A waveguide of width 4 with three bulges

x | 0 | 4 | 5 | 7 | 10 | 12 | 13 | 15 | 17 | 18 | 20 | 26 | 30
ceiling | 4 | 6 | 3 | 2 | 1 | 0 | 3 | 2 | 1 | 1 | 4 | 2 | 1
floor | 0 | −1 | −3 | −3 | −3 | −5 | −4 | −5 | −4 | −5 | −4 | −4 | −3

Two hard walls run straight between these heights, and level beyond them. Bound the eigenvalues λₙ of −∇² below the continuum.

Bounds are rounded outwards (lower ones down, upper ones up), and all levels with the potential V are rounded down. Gaps and percentages come from the printed numbers.

The continuum's edge is π²/16 = 0.6168503. A cross-section of width w costs at least V = π²/w², so the lowest level of −f″ + Vf is a lower bound. Trial states f(x) times the local transverse ground state instead see W = V + (π²(a² + ab + b²)/3 + (a − b)²/4)/w², where a and b are the floor's and ceiling's slopes. So every level of −f″ + Wf is an upper bound (Born–Huang).

x | w | a, b | Ww²
0 to 4 | 4 to 7 | −1/4, 1/2 | 17π²/16 + 9/64 = 10.63
4 to 5 | 7 to 6 | −2, −3 | 22π²/3 + 1/4 = 72.63
5 to 7 | 6 to 5 | 0, −1/2 | 13π²/12 + 1/16 = 10.75
7 to 10 | 5 to 4 | 0, −1/3 | 28π²/27 + 1/36 = 10.26
10 to 12 | 4 to 5 | −1, −1/2 | 19π²/12 + 1/16 = 15.69
12 to 13 | 5 to 7 | 1, 3 | 16π²/3 + 1 = 53.64
13 to 15 | 7 | −1/2, −1/2 | 5π²/4 = 12.34
15 to 17 | 7 to 5 | 1/2, −1/2 | 13π²/12 + 1/4 = 10.94
17 to 18 | 5 to 6 | −1, 0 | 4π²/3 + 1/4 = 13.41
18 to 20 | 6 to 8 | 1/2, 3/2 | 25π²/12 + 1/4 = 20.81
20 to 26 | 8 to 6 | 0, −1/3 | 28π²/27 + 1/36 = 10.26
26 to 30 | 6 to 4 | 1/4, −1/4 | 49π²/48 + 1/16 = 10.14

At the energy edge − κ², the solution that decays on the left starts with f′/f = κ. By Sturm, a level lies lower exactly if f has a node or ends with f′/f < −κ. In unit steps, integrate with each step's least V at κ = 0.63, and with its largest W at κ = 0.55. The integration carries unrounded values.

to x | w there | least V | f′/f | largest W | f′/f
1 | 19/4 | 0.437 | 0.525 | 0.664 | 0.578
2 | 11/2 | 0.326 | 0.416 | 0.471 | 0.469
3 | 25/4 | 0.253 | 0.318 | 0.351 | 0.346
4 | 7 | 0.201 | 0.227 | 0.272 | 0.224
5 | 6 | 0.201 | 0.169 | 2.017 | 1.176
6 | 11/2 | 0.274 | 0.191 | 0.356 | 0.563
7 | 5 | 0.326 | 0.248 | 0.430 | 0.437
8 | 14/3 | 0.395 | 0.335 | 0.471 | 0.414
9 | 13/3 | 0.453 | 0.421 | 0.547 | 0.455
10 | 4 | 0.526 | 0.505 | 0.641 | 0.532
11 | 9/2 | 0.487 | 0.513 | 0.981 | 0.752
12 | 5 | 0.395 | 0.457 | 0.775 | 0.697
13 | 7 | 0.201 | 0.300 | 2.146 | 1.297
14 | 7 | 0.201 | 0.216 | 0.252 | 0.530
15 | 7 | 0.201 | 0.162 | 0.252 | 0.303
16 | 6 | 0.201 | 0.123 | 0.304 | 0.224
17 | 5 | 0.274 | 0.158 | 0.438 | 0.282
18 | 6 | 0.274 | 0.183 | 0.536 | 0.387
19 | 7 | 0.201 | 0.138 | 0.578 | 0.464
20 | 8 | 0.154 | 0.062 | 0.425 | 0.394
21 | 23/3 | 0.154 | −0.004 | 0.175 | 0.175
22 | 22/3 | 0.168 | −0.058 | 0.191 | 0.039
23 | 7 | 0.184 | −0.100 | 0.209 | −0.067
24 | 20/3 | 0.201 | −0.133 | 0.231 | −0.164
25 | 19/3 | 0.222 | −0.150 | 0.256 | −0.269
26 | 6 | 0.246 | −0.146 | 0.285 | −0.409
27 | 11/2 | 0.274 | −0.109 | 0.335 | −0.654
28 | 5 | 0.326 | −0.007 | 0.406 | −1.551
29 | 9/2 | 0.395 | 0.160 | 0.501 | node
30 | 4 | 0.487 | 0.354 | 0.634 | –

The first ends above −0.63 with no node, so no level is below 0.2199. The second has a node, so λ₁ ≤ 0.3144. These and finer steps give these levels, where with V only the first is a bound:

step | levels with V | with W
1 | 0.2256, 0.3142, 0.3401, 0.4232, 0.5421, 0.5950 | 0.3081, 0.4853, 0.5645, 0.6007
1/4 | 0.2395, 0.3328, 0.3617, 0.4418, 0.5694, 0.61229 | 0.2934, 0.4493, 0.5342, 0.5622
1/32 | 0.2438, 0.3389, 0.3689, 0.4477, 0.5776, 0.61578 | 0.2894, 0.4396, 0.5267, 0.5510

Cutting off a lead 1.5 widths down with a Robin wall of coefficient κ leaves a tail that costs at least its threshold minus κ². So λₙ is at least the smaller of that and the cut region's n-th level, which finite elements bound by Lehmann–Goerisch. The same functions, with tails that decay at the rate κ, give upper bounds. Binding is the edge minus the upper bound.

n | κ | lower | upper | binding/edge | gap/binding
1 | 0.5888 | 0.270088 | 0.270091 | 56.2% | 0.00087%
2 | 0.4856 | 0.380871 | 0.380894 | 38.3% | 0.0097%
3 | 0.3663 | 0.482575 | 0.482596 | 21.8% | 0.016%
4 | 0.3518 | 0.493026 | 0.493043 | 20.1% | 0.014%
5 | 0.1361 | 0.598279 | 0.598301 | 3.01% | 0.12%

Neumann cuts at x = 0 and 30 leave level 6 at or above 0.6421, so exactly five levels lie below the edge. Of the binding energies of the first five, in steps of 1/32, V gives 108%, 118%, 185%, 137% and 212%, and W gives 94%, 75%, 67%, 53% and nothing. The stepped V also has one spurious level.